Raising a lower bound a few operators at a time: 8 electrons in 6 orbitals of methyl hydroperoxide with its O2–O3 bond stretched to 1.65 Å

Methyl hydroperoxide (CH₄O₂, SMILES COO, with its heavy atoms numbered from the left), with its O2–O3 bond stretched from 1.43 to 1.65 Å. Bond lengths in Å: C–H6 1.09. We keep 8 electrons in 6 atom-centred combinations of RHF/def2-SVP orbitals, and freeze the other 18. They are 1 = p(O2→O3), 2 = p(O3→O2), 3 = sp(O2), 4 = sp(C→H6), 5 = s(H6), 6 = pz(O3).

Let a_p and b_p remove an up and a down electron from orbital p, and E_pq = a_p†a_q + b_p†b_q. Then H = Σ h_pq E_pq + ½ Σ (pq|rs) (E_pq E_rs − δ_qr E_ps) is defined by these rounded integrals, with h_pq = h_qp and (pq|rs) = (qp|rs) = (rs|pq). Any others are set to zero. That can drop small repulsion integrals, apart from their mean field, which we add to h. With that and the rounding, this H is only a model of the active space. Energies are in millihartree.
h11 = −3716, h22 = −3512, h33 = −3896, h44 = −2523, h55 = −2085, h66 = −3267, h12 = −177, h13 = −223, h14 = 87, h15 = −11, h23 = −62, h24 = 18, h25 = −2, h34 = −31, h35 = −27, h45 = −417
(11|11) = 882, (11|22) = 410, (11|33) = 749, (11|44) = 328, (11|55) = 247, (11|66) = 341, (22|22) = 862, (22|33) = 330, (22|44) = 210, (22|55) = 159, (22|66) = 730, (33|33) = 898, (33|44) = 301, (33|55) = 241, (33|66) = 287, (44|44) = 809, (44|55) = 501, (44|66) = 194, (55|55) = 806, (55|66) = 149, (66|66) = 787
(12|12) = 10, (13|13) = 103, (14|14) = 3, (23|23) = 3, (26|26) = 47, (34|34) = 2, (45|45) = 17
(11|12) = −7, (11|13) = 54, (11|14) = 9, (11|15) = 4, (11|23) = 8, (11|24) = −5, (11|34) = 6, (11|35) = 8, (11|45) = −4, (22|12) = −4, (22|13) = 54, (22|14) = 2, (22|15) = 5, (22|23) = −24, (22|24) = −3, (22|25) = −6, (22|34) = 5, (22|35) = 3, (22|45) = −6, (33|12) = −18, (33|13) = −11, (33|14) = 10, (33|23) = 12, (33|24) = −4, (33|34) = 2, (33|35) = 10, (44|13) = −20, (44|14) = 2, (44|23) = 6, (44|24) = 4, (44|34) = −17, (44|35) = −6, (44|45) = 7, (55|12) = −2, (55|13) = −22, (55|14) = −2, (55|23) = 5, (55|24) = 3, (55|25) = −4, (55|34) = −10, (55|35) = −12, (55|45) = 33, (66|12) = −10, (66|13) = 40, (66|15) = 4, (66|23) = −21, (66|24) = −2, (66|25) = −4, (66|34) = 4, (66|35) = 2, (66|45) = −5
(12|13) = 10, (13|14) = 5, (13|15) = 4, (13|23) = −8, (13|34) = 6, (13|45) = −2, (26|36) = −2

E₀ is the lowest energy of this finite-basis H for 8 electrons with total spin 0. ⟨H⟩ is linear in the moments γ_pq = ⟨E_pq⟩ and Γ(pq|rs) = ⟨E_pq E_rs⟩ − δ_qr γ_ps, the spin-free one- and two-electron reduced density matrices (RDMs). As H is real, we can take the state to be real, with γ_pq = γ_qp and Γ(pq|rs) = Γ(rs|pq) = Γ(qp|sr). Minimizing ⟨H⟩ over all values of the moments that meet a chosen set of necessary conditions is a semidefinite program, and gives a lower bound (the variational 2-RDM method, or bootstrap).

Our operators are the excitations E_pq, the triplet excitations M_pq = √6 b_p†a_q, the singlet pairs S_pq = b_q a_p + b_p a_q, the triplet pairs T_pq = √6 a_q a_p, the hole pairs S† and T†, and c_p = √2 a_p and c†. The square roots only clear fractions. Averaging a state over all directions of its spin leaves γ and Γ unchanged, so we always do so, for trial states too. Then γ and Γ determine the averages of our operators' products. Normal ordering gives
⟨E_pq†E_rs⟩ = δ_pr γ_qs + Γ(qp|rs)
⟨M_pq†M_rs⟩ = 3δ_pr γ_qs − Γ(qp|rs) − 2Γ(qs|rp)
⟨S_pq†S_rs⟩ = Γ(pr|qs) + Γ(ps|qr)
⟨T_pq†T_rs⟩ = Γ(pr|qs) − Γ(ps|qr)
For holes, add 2δ_pq w_rs + 2δ_rs w_pq − δ_ps w_rq − δ_rq w_ps to each Γ(pq|rs), where w = δ − γ.

The N-representability conditions that we impose are:
- Sum rules, two for the number of electrons and one for the total spin: Σ γ_pp = 8, Σ_r Γ(pq|rr) = 7γ_pq and Σ_r Γ(pr|rq) = −2γ_pq.
- Box bounds: 0 ≤ γ_pp ≤ 2, 0 ≤ Γ(pp|qq) ≤ 4, and any other γ is within ±1 and Γ within ±2.
- ⟨A†A⟩ ≥ 0 for each single operator A above.
- The square O†O has ⟨O†O⟩ ≥ 0 for every real combination O of the operators in a chosen basis, so that their moment matrix ⟨A†B⟩ is positive semidefinite. It has a block for each type of operator, and the constant 1 counts as type E. Complete blocks give the P (S, T), Q (S†, T†) and G (E, M) conditions.

This H is small enough to diagonalize, so we do that first. To make a trial state, we take the main kets of the exact lowest state, and optimize and round their amplitudes. This trial state, which we don't normalize, gives an upper bound. In its kets, pq creates the singlet pair a_p†b_q† + a_q†b_p†, and pp creates a_p†b_p†.
ψ = 200|12 33 45 66⟩ + 192|12 33 44 66⟩ + 148|12 33 55 66⟩ + 129|22 33 45 66⟩ + 126|22 33 44 66⟩ + 120|11 33 45 66⟩ + 110|11 33 44 66⟩ + 92|22 33 55 66⟩ + 90|11 33 55 66⟩ + 34|11 24 33 66⟩ + 34|11 25 33 66⟩ − 25|14 22 33 66⟩ − 24|15 22 33 66⟩ + 23|25 33 44 66⟩ − 17|24 33 55 66⟩ + 16|15 33 44 66⟩ − 13|11 23 44 66⟩ − 13|11 23 45 66⟩ − 13|14 33 55 66⟩ − 12|11 22 44 66⟩ − 12|11 22 45 66⟩ − 10|11 23 55 66⟩ − 9|11 22 55 66⟩ − 7|11 22 33 45⟩ − 7|13 22 44 66⟩ − 7|13 22 45 66⟩ − 6|11 22 33 44⟩ − 6|14 25 33 66⟩ − 5|11 22 33 55⟩ − 5|13 22 55 66⟩ − 4|11 35 44 66⟩ − 3|12 35 44 66⟩ − 3|22 35 44 66⟩ + 2|11 34 55 66⟩ − 2|13 24 55 66⟩ + 2|13 25 44 66⟩
Its energy is U ≈ −16548.418, and its correlation energy, counted from the determinant of its most occupied natural orbitals, is 72. The orbitals hold 0.99, 1.03, 1.99, 1.10, 0.89 and 2.00 electrons. By the gap we mean U minus the lower bound, and by a gain or loss a rise or fall of the lower bound. We also solve with complete blocks beforehand, and use that bound and E₀ to judge our progress and decide when to stop.

We start with an empty basis. The bound is then −20060.

At each step we look for single operators or small groups that would rule out the current minimizer, and shortlist them, mainly by cheap estimates that use ψ. We try each candidate by solving again, and keep the one that raises the bound most per operator. Those that we show or work through are picked afterwards: the winner, and a sample that favours large gains and violations. Choices are made before rounding, and ties or very near ties are broken arbitrarily. Gains, losses and computed bounds follow from the rounded gaps, so a very small gain or loss shows as zero. Moments, matrix entries, weights and other diagnostics are each rounded from unrounded values, so they can disagree in the last digits, or show as zero when small. Numbers are computed in floating point unless they are called proved. Proved bounds are rounded outwards, and the windows between them come from the printed numbers, as do percentages. By the minimizer we mean the optimal moments, taken near their analytic centre if they aren't unique.

The dual solution is a certificate: it writes ⟨H⟩ as the bound plus nonnegative terms, such as weighted squares. A term's slack is its value in ψ, so the slacks add up to the gap and show where the bound, or ψ, falls short. In a tight certificate, an operator's square can therefore have a large weight only if the operator nearly annihilates ψ. A certificate's split into squares isn't unique, so squares that we quote in different places can come from different splits.

Step 1. The gap is 3512. We try 24 candidates, and show 6.
Terms with most slack, taking at most one from each block: 108(2 − Γ(13|55)) has 212; 104(2 − Γ(13|44)) has 204.
The off-diagonal moments that lower the minimizer's energy most, relative to ψ, are Γ(11|13) = −2 (0.05 in ψ; coefficient 108 in ⟨H⟩, counting every term with this moment), Γ(13|22) = −2 (0.02 in ψ; coefficient 108 in ⟨H⟩), Γ(13|13) = −2 (−0.03 in ψ; coefficient 103 in ⟨H⟩) and Γ(13|66) = −2 (0.07 in ψ; coefficient 80 in ⟨H⟩).
Gains from some candidates: E31 and E55 → 209; M13 and M31 → 206; M31 and M33 → 200; M32 and M33 → 28; S11† and S33† → 206; S22† and S66† → 94.
A larger group can help where its members can't. So when progress is slow, we may also add many of a block's operators at once, and repeatedly drop those that the certificate needs least. Of the groups along the way that are small enough for one step (never over 14) and keep over 15% of the gain that the pruning starts with, we take the one that gains most per operator. Blocks that are hardly violated or lack fewer than four operators are left out. A dash means that the operators added gain too little to be worth pruning, or that pruning left no such group.
block | lowest eigenvalue if complete | missing operators | gain from all | group left by pruning | its gain | per operator
E | −19 | 37 | 3432 | 1, E11, E12, E13, E14, E21, E31, E33, E44, E45, E54, E55 | 2116 | 176
M | −32 | 36 | 3286 | M13, M14, M15, M24, M25, M31, M34, M35, M41, M42, M43, M51, M52, M53 | 1200 | 86
S | −15 | 21 | 1174 | S11, S13, S14, S22, S23, S33, S34 | 437 | 62
S† | −17 | 21 | 1826 | S11†, S14†, S15†, S24†, S25†, S34†, S35†, S44†, S45†, S46†, S55†, S56† | 493 | 41
T | −5.8 | 15 | 195 | – | – | –
T† | −6.5 | 15 | 282 | T12†, T13†, T14†, T15†, T16†, T23†, T24†, T25†, T26†, T34†, T35†, T45†, T46†, T56† | 254 | 18
c | −0.49 | 6 | 28 | – | – | –
c† | −1.5 | 6 | 164 | – | – | –
We keep the constant, E11, E12, E13, E14, E21, E31, E33, E44, E45, E54 and E55.

In tables, O combines the new operators, and perhaps some already in the basis, so that its square has a negative average at the minimizer.

Steps 2 to 8, showing only what we keep:
step | gap | add | O | ⟨O†O⟩ | in ψ | gain
2 | 1396 | E32 | E31 − E32 | −5.6 | 0.01 | 286
3 | 1110 | E34 | E31 + E34 | −5.9 | 0.01 | 209
4 | 901 | E35 | E35 + 0.7 E11 − 0.7 E55 | −5.3 | 0.34 | 145
5 | 756 | E41 | E41 + 0.8 E14 + 0.8 E44 | −5.4 | 1.4 | 137
6 | 619 | E51 | E51 + 0.8 E31 + 0.6 E13 | −5.2 | 0.90 | 81
7 | 538 | E24 | E24 − 0.7 E11 + 0.7 E55 | −5.2 | 0.70 | 79
8 | 459 | E22 | E22 + 0.9 E51 − 0.8 E32 | −5.0 | 1.6 | 70

Step 9. The gap is 389. We try 12 candidates, and show 8.
Terms with most slack: 47(2 + Γ(26|26)) has 93; the square of E31 + 0.98 E32 + 0.42 E34 + 0.41 E13 + … with weight 50 has 92.
Off the diagonal, the energy is lowered most by γ13 = 0.27 (0.03 in ψ; coefficient −446 in ⟨H⟩), Γ(26|26) = −2 (−0.01 in ψ; coefficient 47 in ⟨H⟩), γ23 = 0.53 (0.00 in ψ; coefficient −124 in ⟨H⟩) and γ14 = −0.46 (−0.15 in ψ; coefficient 174 in ⟨H⟩).
add | O | ⟨O†O⟩ | in ψ | gain
E15 | E15 + 0.6 E35 − 0.5 E14 | −1.5 | 0.09 | 55
E23 | E32 + 0.8 E23 | −2.2 | 0.59 | 61
E25 | E35 + 0.8 E25 | −2.6 | 0.30 | 30
E52 | E52 − 0.8 E22 + 0.8 E44 | −5.1 | 1.1 | 13
M26, M62 | M62 − 0.8 M26 | −7.8 | 1.8 | 91
S22, S66 | S22 + 0.7 S66 | −3.1 | 2.5 | 58
S22†, S66† | S22† + S66† | −7.8 | 0.44 | 94
T12†, T13† | T12† + T13† | −2.2 | 0.02 | 69
We keep E23, which moves an electron from sp(O2) to p(O3→O2). The operator E23 + E13 puts an electron into the bonding combination of p(O3→O2) and p(O2→O3), φ2 + φ1 (where φ_p is orbital p), which already holds 1.88 electrons. So its square averages to only 0.24 in ψ, against 1.0 for E23 alone. The new certificate has E23 in the square of E33 + 0.45 E11 + 0.44 E23 + 0.41 E13 − 2.8 + …, with weight 147.

Step 10. The gap is 328. We try 12 candidates, and show 9.
(a) The minimizer has Γ(25|44) = −2 (0.13 in ψ; coefficient 0 in ⟨H⟩), Γ(22|25) = 2 (0.07 in ψ; coefficient −12 in ⟨H⟩), γ22 = 1.05, γ44 = 1.11, Γ(22|22) = 0.23, Γ(22|44) = 1.15, Γ(25|52) = −0.08 and Γ(44|44) = 0.48. For O = E52 − 0.8 E22 + 0.8 E44,
⟨O†O⟩ = [γ22 + Γ(25|52)] + 0.64[γ22 + Γ(22|22)] + 0.64[γ44 + Γ(44|44)] − 1.6Γ(22|25) + 1.6Γ(25|44) − 1.28Γ(22|44) = 0.97 + 0.82 + 1.02 − 3.20 − 3.20 − 1.47 = −5.06, against 1.1 in ψ.
Adding E52 would constrain Γ(22|25), Γ(25|33), Γ(11|25) and Γ(25|44), whose box-bound terms have slack 8 + 1 + 1 + 1 = 11. It gains 14.
(b) The minimizer has Γ(25|53) = −2 (0.00 in ψ; coefficient 0 in ⟨H⟩), γ55 = 0.89 and Γ(35|53) = −0.84. For O = E35 + 0.8 E25,
⟨O†O⟩ = [γ55 + Γ(35|53)] + 0.64[γ55 + Γ(25|52)] + 1.6Γ(25|53) = 0.05 + 0.52 − 3.20 = −2.63, against 0.30 in ψ.
Adding E25 would constrain Γ(25|53), Γ(22|25), Γ(25|33), Γ(11|25) and Γ(25|44), whose box-bound terms have slack 8 + 8 + 1 + 1 + 1 = 19. It gains 28.
(c) The minimizer has Γ(26|26) = −2 (−0.01 in ψ; coefficient 47 in ⟨H⟩), γ66 = 2 and Γ(66|66) = 2. For O = S22† + S66†,
⟨O†O⟩ = [4 − 4γ22 + 2Γ(22|22)] + [4 − 4γ66 + 2Γ(66|66)] + 4Γ(26|26) = 0.26 + 0.00 − 8.00 = −7.74, against 0.44 in ψ.
Adding S22† and S66† would constrain Γ(26|26), whose box-bound term has slack 93. They gain 93.
Gains from other candidates: E15 → 54; E42 → 36; M26 and M62 → 91; M36 and M62 → 8; S22 and S66 → 59; T26† and T56† → 12.
We keep E15, which moves an electron from s(H6) to p(O2→O3). The operator E15 − 0.9 E14 takes an electron from the antibonding combination of s(H6) and sp(C→H6), φ5 − 0.9φ4, which holds only 0.02 electrons. So its square averages to only 0.031 in ψ, against 0.44 for E15 alone. The new certificate has E15 in the square of E15 − 0.8 E14 − 0.19 E44 + 0.83 + …, with weight 106, and its cross terms with E15 supply −169 of the coefficient −834 of γ45 in ⟨H⟩.

Step 11. The gap is 274.0. We try 12 candidates, and show 9.
Terms with most slack: 47(2 + Γ(26|26)) has 93; the square of E31 − 0.81 E12 + 0.78 E13 + 1.67 + … with weight 26 has 41.
(a) The minimizer has Γ(26|26) = −2 (−0.01 in ψ; coefficient 47 in ⟨H⟩), γ22 = 1.07, γ66 = 2, Γ(22|22) = 0.26 and Γ(66|66) = 2. For O = S22† + S66†,
⟨O†O⟩ = [4 − 4γ22 + 2Γ(22|22)] + [4 − 4γ66 + 2Γ(66|66)] + 4Γ(26|26) = 0.24 + 0.00 − 8.00 = −7.76, against 0.44 in ψ.
Adding S22† and S66† would constrain Γ(26|26), whose box-bound term has slack 93. They gain 93.8.
(b) The minimizer has Γ(25|53) = −2 (0.00 in ψ; coefficient 0 in ⟨H⟩), γ55 = 0.89, Γ(25|52) = −0.41 and Γ(35|53) = −0.86. For O = E35 + 0.9 E25,
⟨O†O⟩ = [γ55 + Γ(35|53)] + 0.81[γ55 + Γ(25|52)] + 1.8Γ(25|53) = 0.03 + 0.39 − 3.60 = −3.18, against 0.38 in ψ.
Adding E25 would constrain Γ(25|53) and Γ(22|25), whose box-bound terms have slack 8 + 8 = 16. It gains 46.0.
(c) The minimizer has Γ(22|25) = 2 (0.07 in ψ; coefficient −12 in ⟨H⟩), Γ(25|44) = −1.82 (0.13 in ψ; coefficient 0 in ⟨H⟩), γ44 = 1.10, Γ(22|44) = 1.18 and Γ(44|44) = 0.41. For O = E52 − 0.8 E22 + 0.7 E44,
⟨O†O⟩ = [γ22 + Γ(25|52)] + 0.64[γ22 + Γ(22|22)] + 0.49[γ44 + Γ(44|44)] − 1.6Γ(22|25) + 1.4Γ(25|44) − 1.12Γ(22|44) = 0.66 + 0.85 + 0.74 − 3.20 − 2.55 − 1.32 = −4.82, against 1.1 in ψ.
Adding E52 would constrain Γ(22|25), whose box-bound term has slack 8. It gains 35.6.
Gains from other candidates: E42 → 16.3; E43 → 21.1; M26, M36 and M62 → 103.3; M26 and M62 → 91.0; S22 and S66 → 57.7; T26† and T56† → 29.4.
We keep S22† and S66†. To see why S66† and S22† go together, note that S66†|11 22 33 45⟩ = S22†|11 33 45 66⟩. These kets have amplitudes −7 and 120 in ψ, so they cancel in S66† + 0.058 S22†. Its square averages to 0.000032 in ψ, against 0.0016 for S66† alone. The new certificate has S22† in the square of S66† + 0.07 S22†, with weight 171, and its cross terms with S22† supply all of the coefficient 47 of Γ(26|26) in ⟨H⟩.

Step 12. The gap is 180.2. We try 20 candidates, and show 7.
Terms with most slack: the square of E31 − 0.82 E12 + 0.78 E13 + 1.57 + … with weight 26 has 41; 8.0(2 + Γ(26|65)) has 15.
Off the diagonal, the energy is lowered most by γ13 = 0.14 (0.03 in ψ; coefficient −446 in ⟨H⟩), γ23 = 0.24 (0.00 in ψ; coefficient −124 in ⟨H⟩), Γ(22|25) = 2 (0.07 in ψ; coefficient −12 in ⟨H⟩) and Γ(23|66) = 0.49 (0.00 in ψ; coefficient −42 in ⟨H⟩).
The minimizer has Γ(26|36) = 2 (0.00 in ψ; coefficient −4 in ⟨H⟩), γ22 = 1.07, γ33 = 1.89, γ66 = 2.00, Γ(22|33) = 2.00, Γ(23|32) = −0.88 and Γ(66|66) = 2.00. For O = S23† − S66†,
⟨O†O⟩ = [2 − γ22 − γ33 + Γ(22|33) + Γ(23|32)] + [4 − 4γ66 + 2Γ(66|66)] − 4Γ(26|36) = 0.16 + 0.00 − 8.00 = −7.84, against 0.01 in ψ.
Adding S23† gains 8.0.
Other candidates:
add | O | ⟨O†O⟩ | in ψ | gain
E25 | E35 + 0.9 E25 | −3.2 | 0.38 | 46.0
E42 | E42 − 0.7 E41 + 0.4 E45 | −0.73 | 0.55 | 16.4
E52 | E52 − 0.8 E22 + 0.7 E44 | −4.8 | 1.1 | 35.6
M36, M62 | M36 + M62 | −12 | <0.1 | 8.0
S24† | S22† − 0.9 S24† | −0.68 | 0.90 | 0.7
T26†, T56† | T26† − T56† | −8.4 | <0.01 | 29.5
We keep E25, which moves an electron from s(H6) to p(O3→O2). The new certificate has E25 in the square of E25 + 0.8 E11 − 0.4 E22 − 3.15 + …, with weight 5.0, and its cross terms with E25 supply −4.0 of the coefficient −12 of Γ(22|25) in ⟨H⟩.

If a square averages to −v at the minimizer, forcing it up to zero should raise the bound by about kv²/2, where k is its stiffness. A new operator often gains more than that, since it allows other squares too. One extra solve gives the stiffness of every square: 1/k = gᵀ(∇²Φ)⁻¹g, where g is the gradient of that average with respect to the independent moments, and Φ = −μ Σ log det is the interior-point solver's barrier, summed over the blocks and scalar inequalities, at the central path's point with μ = gap/200. These estimates can be a poor guide, so we leave them out at steps where box bounds account for much of the gap, and out of a step's table, or its set of worked examples, if that has an estimate far above the gap.

Step 13. The gap is 134.2. We try 21 candidates, and show 7.
Slack in each block or other part of the certificate, leaving out any that rounds to zero: box bounds 12, single operators 2, E 120.
Terms with most slack: the square of E31 + 0.68 E13 − 0.61 E12 + 1.11 + … with weight 36 has 37; 4.0(2 − Γ(26|36)) has 8.
Off the diagonal, the energy is lowered most by γ13 = 0.13 (0.03 in ψ; coefficient −446 in ⟨H⟩), γ23 = 0.24 (0.00 in ψ; coefficient −124 in ⟨H⟩) and Γ(23|66) = 0.48 (0.00 in ψ; coefficient −42 in ⟨H⟩).
The minimizer has Γ(26|63) = −0.89 (0.00 in ψ; coefficient −4 in ⟨H⟩) and Γ(16|63) = −0.84 (−0.03 in ψ; coefficient 0 in ⟨H⟩). For A = S16†, B = S26† and C = S36†,
⟨A†A⟩ = 2 − γ11 − γ66 + Γ(11|66) + Γ(16|61) = 0
⟨A†B⟩ = −γ12 + Γ(12|66) + Γ(16|62) = −0.79, ⟨B†B⟩ = 2 − γ22 − γ66 + Γ(22|66) + Γ(26|62) = 0
⟨A†C⟩ = −γ13 + Γ(13|66) + Γ(16|63) = −0.70, ⟨B†C⟩ = −γ23 + Γ(23|66) + Γ(26|63) = −0.65, ⟨C†C⟩ = 2 − γ33 − γ66 + Γ(33|66) + Γ(36|63) = 0
So O = A + B + 0.9C has ⟨O†O⟩ = −4.0, against 0 in ψ.
Adding S16†, S26† and S36† would give the enlarged matrix the lowest eigenvalue −1.4, whose eigenvector's square has stiffness 22, which suggests a gain of 22. They gain 28.5, though none of them helps alone.
Other candidates:
add | lowest eigenvector of the enlarged matrix | eigenvalue −v | eigenvector's square in ψ | k | kv²/2 | gain
E26, E63 | 0.8 E63 − 0.6 E26 | −1.6 | 0.38 | 27 | 35 | 7.9
E43 | 0.7 E34 + 0.6 E43 − 0.1 E44 − 0.1 E23 + … | −1.8 | 0.45 | 7.8 | 13 | 21.2
M36, M62 | 0.7 M62 + 0.7 M36 | −5.8 | 0.02 | 2.9 | 49 | 7.9
S15† | 0.8 S22† + 0.6 S15† + 0.08 S66† | −0.15 | 0.59 | 2.8 | <0.1 | 0.0
S23† | 0.7 S66† − 0.7 S23† + … | −3.9 | 0.01 | 6.5 | 49 | 7.9
T12†, T23† | 0.7 T12† − 0.7 T23† | −0.60 | 0.006 | 180 | 32 | 25.6
We keep E43, which moves an electron from sp(O2) to sp(C→H6).

Step 14. The gap is 113.0. We try 20 candidates, and show 10.
(a) The minimizer has Γ(23|23) = −0.18 (−0.02 in ψ; coefficient 3 in ⟨H⟩), Γ(33|33) = 1.82 (1.99 in ψ), γ22 = 1.06, γ33 = 1.91 and Γ(22|22) = 0.24. For O = S33† + 0.7 S22†,
⟨O†O⟩ = [4 − 4γ33 + 2Γ(33|33)] + 0.49[4 − 4γ22 + 2Γ(22|22)] + 2.8Γ(23|23) = 0.00 + 0.12 − 0.50 = −0.38, against 0.18 in ψ.
Adding S33† would give eigenvalue −0.25 and stiffness 16, so we expect 0.5. It gains 5.2.
(b) The minimizer has Γ(12|23) = 0.25 (−0.08 in ψ; coefficient 0 in ⟨H⟩) and γ13 = 0.12 (0.03 in ψ; coefficient −446 in ⟨H⟩). For A = T12† and B = T23†,
⟨A†A⟩ = 6 − 3γ11 − 3γ22 + Γ(11|22) − Γ(12|21) = 0
⟨A†B⟩ = 3γ13 + Γ(12|23) − Γ(13|22) = 0.51, ⟨B†B⟩ = 6 − 3γ22 − 3γ33 + Γ(22|33) − Γ(23|32) = 0
So O = A − B has ⟨O†O⟩ = −1.0, against 0.01 in ψ.
Adding T12† and T23† would give eigenvalue −0.51 and stiffness 160, so we expect 21. They gain 17.6.
(c) The minimizer has Γ(26|36) = 2 (0.00 in ψ; coefficient −4 in ⟨H⟩), γ66 = 2.00, Γ(22|66) = 2.11, Γ(26|62) = −1.06, Γ(33|66) = 3.82 and Γ(36|63) = −1.91. For O = M36 + M62,
⟨O†O⟩ = [3γ66 − 2Γ(33|66) − Γ(36|63)] + [3γ22 − 2Γ(22|66) − Γ(26|62)] − 6Γ(26|36) = 0.27 + 0.02 − 12.00 = −11.71, against less than 0.1 in ψ.
Adding M36 and M62 would give eigenvalue −5.9 and stiffness 3.4, so we expect 59. They gain 8.0.
Gains from other candidates: E26 and E63 → 7.9; E36 and E62 → 8.0; E52 → 6.7; E53 → 6.8; S23 and S66 → 3.8; S14† → 0.1; S23† → 8.0.
We keep T12† and T23†.

Step 15. The gap is 95.4. We try 28 candidates, and show 7.
Terms with most slack: the square of E12 + 0.66 E21 − 0.55 E31 − 1.49 + … with weight 38 has 25; 4.0(2 − Γ(26|36)) has 8.
Off the diagonal, the energy is lowered most by Γ(13|13) = −0.18 (−0.03 in ψ; coefficient 103 in ⟨H⟩), Γ(26|36) = 2 (0.00 in ψ; coefficient −4 in ⟨H⟩) and γ24 = −0.12 (0.04 in ψ; coefficient 36 in ⟨H⟩).
add | eigenvector | −v | in ψ | k | kv²/2 | gain
E36, E62 | 0.7 E62 − 0.7 E36 | −2.0 | 0.01 | 35 | 70 | 8.0
E53 | 0.6 E43 + 0.5 E53 + 0.4 E24 + 0.3 E33 + … | −0.16 | 0.088 | 1.6 | <0.1 | 3.3
M26, M63 | 0.8 M63 + 0.6 M26 | −4.7 | 1.1 | 4.2 | 46 | 7.9
M36, M62 | 0.7 M62 + 0.7 M36 | −6.0 | 0.02 | 3.9 | 70 | 8.0
S23, S66 | 0.8 S23 − 0.6 S66 | −1.7 | 2.0 | 10 | 14 | 3.9
S23† | 0.7 S66† − 0.7 S23† + … | −4.0 | 0.01 | 8.9 | 71 | 8.0
S33† | 0.8 S33† + 0.5 S22† + 0.05 S66† | −0.22 | 0.10 | 7.2 | 0.2 | 4.6
We keep S23†, which puts a singlet pair into p(O3→O2) and sp(O2). Since S23† puts an electron into the nearly full sp(O2), it nearly annihilates ψ, and its square averages to only 0.0062 there. The new certificate has S23† in the square of S66† + 0.07 S22† − 0.006 S23†, with weight 167, and its cross terms with S23† supply all of the coefficient −4 of Γ(26|36) in ⟨H⟩.

Step 16. The gap is 87.4. We try 28 candidates, and show 7.
add | eigenvector | −v | in ψ | k | kv²/2 | gain
E42 | 0.6 E42 + 0.4 E44 − 0.3 E41 − 0.3 E45 + … | −0.68 | 0.084 | 6.1 | 1.4 | 3.0
E52 | 0.6 E52 − 0.4 E51 − 0.4 E55 − 0.2 E45 + … | −0.89 | 0.12 | 8.9 | 3.5 | 5.5
M11, M12, M21 | 0.6 M21 − 0.6 M12 + 0.5 M11 | −1.2 | 0.24 | 30 | 22 | 30.0
S45, S55 | 0.9 S55 − 0.5 S45 | −0.057 | 0.028 | 4000 | 6.5 | 5.7
S33† | 0.8 S33† + 0.5 S22† − 0.07 S23† + 0.05 S66† | −0.22 | 0.10 | 7.1 | 0.2 | 4.8
T15† | T12† + 0.3 T15† − 0.07 T23† | −0.18 | 0.073 | 85 | 1.4 | 3.2
T25† | 0.9 T12† − 0.4 T25† − 0.1 T23† | −0.31 | 0.13 | 41 | 2.0 | 2.8
We keep M11, M12 and M21. Note that M21|11 33 45 66⟩ = −M11|12 33 45 66⟩. These kets have amplitudes 120 and 200 in ψ, so they cancel in M21 + 0.6 M11. Its square averages to 0.037 in ψ, against 0.78 for M21 alone. The new certificate has M11 in the square of M11 + 0.96 M21 − 0.8 M12, with weight 19, and its cross terms with M11 supply −91 of the coefficient −354 of γ12 in ⟨H⟩.

Step 17. The gap is 57.4. We try 29 candidates, and show 9.
Slack by part: single operators 1, E 54, M 1, T† 1.
Off the diagonal, the energy is lowered most by Γ(13|13) = −0.20 (−0.03 in ψ; coefficient 103 in ⟨H⟩), γ24 = −0.14 (0.04 in ψ; coefficient 36 in ⟨H⟩) and Γ(25|66) = 1.03 (0.27 in ψ; coefficient −8 in ⟨H⟩).
add | eigenvector | −v | in ψ | k | kv²/2 | gain
E42, E52 | 0.6 E52 + 0.5 E42 − 0.3 E55 − 0.3 E45 + … | −1.6 | 0.02 | 6.5 | 8.3 | 11.5
E52 | 0.7 E52 − 0.5 E55 − 0.4 E51 − 0.2 E45 + … | −0.94 | 0.18 | 6.1 | 2.7 | 8.7
M15 | 0.8 M12 − 0.5 M15 − 0.3 M11 + 0.1 M21 | −0.55 | 0.23 | 23 | 3.5 | 4.2
M45 | 0.6 M12 + 0.6 M45 + 0.5 M21 − 0.08 M11 | −0.51 | 0.40 | 5.5 | 0.7 | 1.0
M51 | 0.7 M21 + 0.6 M11 − 0.4 M12 + 0.2 M51 | −0.065 | 0.057 | 90 | 0.2 | 0.7
M52 | 0.8 M12 − 0.4 M11 + 0.3 M52 + 0.2 M21 | −0.15 | 0.17 | 35 | 0.4 | 0.7
M66 | 0.7 M66 − 0.5 M21 − 0.5 M12 + … | −1.3 | 0.02 | 1.4 | 1.2 | 2.7
S45, S55 | 0.9 S55 − 0.5 S45 | −0.056 | 0.027 | 4200 | 6.6 | 5.2
T15† | 0.9 T12† + 0.4 T15† + … | −0.39 | 0.17 | 56 | 4.3 | 6.4
We keep E52, which moves an electron from p(O3→O2) to s(H6). The operator E52 − E51 takes an electron from the antibonding combination of p(O3→O2) and p(O2→O3), φ2 − φ1, which holds only 0.13 electrons. So its square averages to only 0.18 in ψ, against 0.61 for E52 alone.

Step 18. The gap is 48.7. We try 30 candidates, and show 14.
Terms with most slack: the square of E55 − 0.87 E44 + 0.61 E45 − 0.53 E54 + … with weight 138 has 14.
(a) The minimizer has γ24 = 0.00 (0.04 in ψ; coefficient 36 in ⟨H⟩) and γ22 = 1.054 (1.028 in ψ). For A = T23† and B = T34†,
⟨A†A⟩ = 6 − 3γ22 − 3γ33 + Γ(22|33) − Γ(23|32) = 0
⟨A†B⟩ = 3γ24 + Γ(23|34) − Γ(24|33) = −0.037, ⟨B†B⟩ = 6 − 3γ33 − 3γ44 + Γ(33|44) − Γ(34|43) = 0.05
So O = A + 0.6B has ⟨O†O⟩ = −0.026, against 0.0033 in ψ.
Adding T34† would give eigenvalue −0.026 and stiffness 160, so we expect 0.1. It gains 0.2.
(b) The minimizer has Γ(45|54) = 0.690 (0.56 in ψ; coefficient 17 in ⟨H⟩), Γ(11|55) = 0.89, Γ(14|55) = −0.17, Γ(15|51) = −0.49, Γ(15|54) = 0.08 and Γ(44|55) = 0.690. For O = T45 + 0.2 T15,
⟨O†O⟩ = [Γ(44|55) − Γ(45|54)] + 0.04[Γ(11|55) − Γ(15|51)] + 0.4[Γ(14|55) − Γ(15|54)] = 0.000 + 0.055 − 0.100 = −0.045, against 0.010 in ψ.
Adding T15 and T45 would give eigenvalue −0.044 and stiffness 1500, so we expect 1.5. They gain 2.8.
(c) The minimizer has Γ(24|34) = −0.20 (0.00 in ψ; coefficient 0 in ⟨H⟩). For A = E43, B = E53, C = E24 and D = E14,
⟨A†A⟩ = γ33 + Γ(34|43) = 0.891
⟨A†B⟩ = Γ(34|53) = −0.945, ⟨B†B⟩ = γ33 + Γ(35|53) = 1.082
⟨A†C⟩ = Γ(24|34) = −0.199, ⟨B†C⟩ = Γ(24|35) = 0, ⟨C†C⟩ = γ44 + Γ(24|42) = 0.47
⟨A†D⟩ = Γ(14|34) = −0.003, ⟨B†D⟩ = Γ(14|35) = −0.03, ⟨C†D⟩ = Γ(14|42) = −0.31, ⟨D†D⟩ = γ44 + Γ(14|41) = 0.60
So O = A + 0.9B + 0.6C + 0.3D has ⟨O†O⟩ = −0.079, against 0.13 in ψ.
Adding E53 would give eigenvalue −0.18 and stiffness 0.86, so we expect less than 0.1. It gains 3.8.
Gains from other candidates: E42 → 2.8; M22 → 0.5; M24 → 0.4; M24 and M25 → 0.7; S45 and S55 → 3.6; S14† → 0.1; T13† → 3.2; T14† → 1.3; T15† → 2.5; T24†, T34† and T45† → 3.8; T25† → 2.2.
We keep E53, which moves an electron from sp(O2) to s(H6). The operator E53 + 1.1 E43 puts an electron into the bonding combination of s(H6) and sp(C→H6), φ5 + 1.1φ4, which already holds 1.97 electrons. So its square averages to only 0.075 in ψ, against 1.1 for E53 alone. The new certificate has E53 in the square of E55 + 0.98 E44 + 0.58 E54 − 0.3 E43 − 0.24 E53 − 2.8 + …, with weight 51, and its cross terms with E53 supply −14 of the coefficient −62 of γ34 in ⟨H⟩.

Step 19. The gap is 44.9. We try 30 candidates, and show 7.
(a) The minimizer has Γ(23|23) = −0.124 (−0.02 in ψ; coefficient 3 in ⟨H⟩), Γ(33|33) = 1.938 (1.99 in ψ), γ22 = 1.05, γ33 = 1.969 and Γ(22|22) = 0.31. For O = S33† + 0.5 S22†,
⟨O†O⟩ = [4 − 4γ33 + 2Γ(33|33)] + 0.25[4 − 4γ22 + 2Γ(22|22)] + 2Γ(23|23) = 0.000 + 0.105 − 0.248 = −0.143, against 0.080 in ψ.
Adding S33† would give eigenvalue −0.12 and stiffness 0.74, so we expect less than 0.1. It gains 4.4.
(b) The minimizer has Γ(24|52) = −0.76 (−0.49 in ψ; coefficient 0 in ⟨H⟩), Γ(24|25) = −0.23 (0.00 in ψ; coefficient 0 in ⟨H⟩), γ55 = 0.89, Γ(24|42) = −0.62, Γ(25|25) = −0.11 and Γ(25|52) = −0.40. For O = E42 + 0.8 E52 + 0.4 E25,
⟨O†O⟩ = [γ22 + Γ(24|42)] + 0.64[γ22 + Γ(25|52)] + 0.16[γ55 + Γ(25|52)] + 1.6Γ(24|52) + 0.8Γ(24|25) + 0.64Γ(25|25) = 0.43 + 0.42 + 0.08 − 1.22 − 0.18 − 0.07 = −0.54, against 0.14 in ψ.
Adding E42 would give eigenvalue −0.80 and stiffness 3.6, so we expect 1.2. It gains 2.0.
Gains from other candidates: M24 → 0.4; M32 → 0.2; M54 → 0.7; S45 and S55 → 3.1; T15† → 3.4.
We keep S33†, which puts a singlet pair into sp(O2). Note that S33†|11 22 45 66⟩ = S22†|11 33 45 66⟩. These kets have amplitudes −12 and 120 in ψ, so they cancel in S33† + 0.1 S22†. Its square averages to 0.00010 in ψ, against 0.0051 for S33† alone. The new certificate has S33† in the square of S33† + 0.21 S23† + 0.11 S22†, with weight 104, and its cross terms with S33† supply −89 of the coefficient −124 of γ23 in ⟨H⟩.

Step 20. The gap is 40.5. We try 30 candidates, and show 9.
(a) The minimizer has Γ(13|13) = −0.14 (−0.03 in ψ; coefficient 103 in ⟨H⟩), Γ(33|33) = 1.951 (1.99 in ψ), γ11 = 1.01, γ33 = 1.973 and Γ(11|11) = 0.28. For O = S33† + 0.4 S11†,
⟨O†O⟩ = [4 − 4γ33 + 2Γ(33|33)] + 0.16[4 − 4γ11 + 2Γ(11|11)] + 1.6Γ(13|13) = 0.010 + 0.083 − 0.224 = −0.131, against 0.056 in ψ.
Adding S11† would give eigenvalue −0.17 and stiffness 1.8, so we expect less than 0.1. It gains 5.0.
(b) The minimizer has γ25 = 0.19 (0.13 in ψ; coefficient −4 in ⟨H⟩) and γ11 = 1.011 (0.991 in ψ). For A = T12† and B = T15†,
⟨A†A⟩ = 6 − 3γ11 − 3γ22 + Γ(11|22) − Γ(12|21) = 0
⟨A†B⟩ = −3γ25 + Γ(11|25) − Γ(12|51) = −0.29, ⟨B†B⟩ = 6 − 3γ11 − 3γ55 + Γ(11|55) − Γ(15|51) = 1.69
So O = A + 0.2B has ⟨O†O⟩ = −0.048, against 0.021 in ψ.
Adding T15† would give eigenvalue −0.055 and stiffness 1100, so we expect 1.7. It gains 3.1.
Gains from other candidates: E42 → 2.2; M24 → 0.3; M66 → 0.2; S45 and S55 → 3.2; T14 and T45 → 3.1; T25† → 1.4; T34† → 0.0.
We keep S11†, which puts a singlet pair into p(O2→O3). Note that S33†|11 22 45 66⟩ = S11†|22 33 45 66⟩. These kets have amplitudes −12 and 129 in ψ, so they cancel in S33† + 0.093 S11†. Its square averages to 0.00015 in ψ, against 0.0051 for S33† alone. The new certificate has S11† in the square of S33† + 0.2 S11† + 0.09 S23† + …, with weight 128, and its cross terms with S11† supply all of the coefficient 103 of Γ(13|13) in ⟨H⟩.

Step 21. The gap is 35.5. We try 30 candidates, and show 11.
(a) The minimizer has Γ(55|55) = 0.198 (0.31 in ψ), Γ(44|55) = 0.69, Γ(45|54) = 0.69 and Γ(45|55) = 0.396. For O = S55 − 0.6 S45,
⟨O†O⟩ = 2Γ(55|55) + 0.36[Γ(44|55) + Γ(45|54)] − 2.4Γ(45|55) = 0.396 + 0.497 − 0.950 = −0.057, against 0.024 in ψ.
Adding S45 and S55 would give eigenvalue −0.047 and stiffness 3500, so we expect 3.9. They gain 3.3.
(b) The minimizer has Γ(12|42) = 0.35 (0.01 in ψ; coefficient 0 in ⟨H⟩), γ11 = 0.99, γ22 = 1.05, γ44 = 1.08, Γ(11|44) = 1.06, Γ(14|41) = −0.47 and Γ(22|22) = 0.32. For O = S14† − S22†,
⟨O†O⟩ = [2 − γ11 − γ44 + Γ(11|44) + Γ(14|41)] + [4 − 4γ22 + 2Γ(22|22)] − 4Γ(12|42) = 0.52 + 0.44 − 1.40 = −0.44, against 0.92 in ψ.
Adding S14† would give eigenvalue −0.30 and stiffness 1.6, so we expect 0.1. It gains 0.2. The new minimizer satisfies this square mainly by moving Γ(12|42) from 0.35 to 0.14.
(c) The minimizer has Γ(12|42) = 0.35 (0.01 in ψ; coefficient 0 in ⟨H⟩). For A = M12, B = M11 and C = M24,
⟨A†A⟩ = 3γ22 − 2Γ(11|22) − Γ(12|21) = 0.90
⟨A†B⟩ = 3γ12 − 3Γ(11|12) = 1.36, ⟨B†B⟩ = 3γ11 − 3Γ(11|11) = 2.15
⟨A†C⟩ = −3Γ(12|42) = −1.06, ⟨B†C⟩ = −Γ(11|24) − 2Γ(12|41) = 0.15, ⟨C†C⟩ = 3γ44 − 2Γ(22|44) − Γ(24|42) = 1.60
So O = A − 0.6B + 0.6C has ⟨O†O⟩ = −0.76, against 0.41 in ψ.
Adding M24 would give eigenvalue −0.46 and stiffness 1.9, so we expect 0.2. It gains 0.4.
Gains from other candidates: E42 → 2.3; M31 → 0.3; M33 → 0.2; M35 → 0.1; M45 → 0.8; T15 and T45 → 3.5; T15† → 3.5; T25† → 1.7.
We keep T15†, which puts a triplet pair into p(O2→O3) and s(H6). Note that T12†|15 33 44 66⟩ = −T15†|12 33 44 66⟩. These kets have amplitudes 16 and 192 in ψ, so they cancel in T12† + 0.083 T15†. Its square averages to 0.0037 in ψ, against 0.019 for T12† alone. The new certificate has T15† in the square of T12† + 0.23 T23† + 0.09 T15†, with weight 115.

Step 22. The gap is 32.0. We try 29 candidates, and show 11.
Slack by part: single operators 0.2, E 29.5, M 0.9, S† 0.9, T† 0.5.
(a) The minimizer has γ24 = −0.01 (0.04 in ψ; coefficient 36 in ⟨H⟩) and Γ(11|24) = 0.23 (0.10 in ψ; coefficient −10 in ⟨H⟩). For A = T12†, B = T14† and C = T15†,
⟨A†A⟩ = 6 − 3γ11 − 3γ22 + Γ(11|22) − Γ(12|21) = 0.01
⟨A†B⟩ = −3γ24 + Γ(11|24) − Γ(12|41) = 0.45, ⟨B†B⟩ = 6 − 3γ11 − 3γ44 + Γ(11|44) − Γ(14|41) = 1.30
⟨A†C⟩ = −3γ25 + Γ(11|25) − Γ(12|51) = −0.15, ⟨B†C⟩ = −3γ45 + Γ(11|45) − Γ(14|51) = −1.44, ⟨C†C⟩ = 6 − 3γ11 − 3γ55 + Γ(11|55) − Γ(15|51) = 1.73
So O = A − 0.7B − 0.4C has ⟨O†O⟩ = −0.39, against 0.039 in ψ.
Adding T14† would give eigenvalue −0.24 and stiffness 35, so we expect 1.0. It gains 0.9.
(b) The minimizer has Γ(55|55) = 0.200 (0.31 in ψ), Γ(44|55) = 0.70, Γ(45|54) = 0.68 and Γ(45|55) = 0.404. For O = S55 − 0.6 S45,
⟨O†O⟩ = 2Γ(55|55) + 0.36[Γ(44|55) + Γ(45|54)] − 2.4Γ(45|55) = 0.400 + 0.497 − 0.970 = −0.073, against 0.024 in ψ.
Adding S45 and S55 would give eigenvalue −0.055 and stiffness 4300, so we expect 6.5. They gain 5.3.
Gains from other candidates: E42 → 2.1; M22 → 0.2; M24 → 0.5; M24 and M25 → 0.7; M42 → 0.4; M45 → 0.5; M66 → 0.4; S12† → 1.8; T24† and T45† → 1.1.
We keep S45 and S55. The operator S45 − 1.1 S55 takes an electron from the antibonding combination of sp(C→H6) and s(H6), φ4 − 1.1φ5, which holds only 0.02 electrons. So its square averages to only 0.049 in ψ, against 1.1 for S45 alone. The new certificate has S45 in the square of S55 − 0.63 S45, with weight 111.

With 38 operators added, the bound is −16575.15 and the gap is 26.73. We stop here to keep the program small.

To judge what completing one block would gain, we can add up kv²/2 over the negative eigenvectors that it would have at the last minimizer:
block | lowest eigenvalue | Σ kv²/2 | gain
E | −0.78 | 1.6 | 4.59
M | −2.2 | 1.6 | 23.63
S | −0.77 | 0.61 | 12.76
S† | −0.88 | 1.2 | 19.87
T | −0.42 | 1.3 | 2.54
T† | −0.50 | 3.5 | 6.94
Completing every block, which gives all of P, Q and G, would leave a gap of 0.647. Adding the T1 and T2 conditions as well, ⟨O†O + OO†⟩ ≥ 0 for every cubic O, would leave 0.298.

To see which of the first 18 choices still matter, we take each out of the final basis in turn:
operators | gain when added | loss if removed now
1, E11, E12, E13, E14, E21, E31, E33, E44, E45, E54, E55 | 2116 | 2761
E32 | 286 | 49.0
E34 | 209 | 34.8
E35 | 145 | 14.2
E41 | 137 | 64.6
E51 | 81 | 43.8
E24 | 79 | 73.2
E22 | 70 | 38.9
E23 | 61 | 21.4
E15 | 54 | 40.1
S22†, S66† | 93.8 | 101.3
E25 | 46.0 | 8.1
E43 | 21.2 | 13.4
T12†, T23† | 17.6 | 11.3
S23† | 8.0 | 8.1
M11, M12, M21 | 30.0 | 30.0
E52 | 8.7 | 5.3
E53 | 3.8 | 3.8

The sum-of-squares certificate for the conditions that we chose, rounded to rational numbers and verified in exact arithmetic, proves E₀ ≥ −16575.15. These are some of its main squares:
weight | operator | slack
493 | E44 + 0.5 E55 + 0.27 E33 − 2.18 + … | 3.3
314 | E11 + 0.63 E33 + 0.35 E21 − 2.14 + … | 1.2
209 | E55 + 0.78 E45 − 0.19 E31 − 1.86 + … | 7.4
111 | S55 − 0.63 S45 | 1.8
96 | E32 + 0.26 E12 − 0.24 E33 + 0.21 E22 + … | 1.4
21 | M11 + 0.88 M21 − 0.82 M12 | 0.9

With the trial state, we have proved −16575.15 ≤ E₀ ≤ −16548.41, a window of 26.74, or 37% of ψ's correlation energy. Our earlier diagonalization gave E₀ ≈ −16548.72, so the lower bound is off by 26.43 and the upper by 0.31.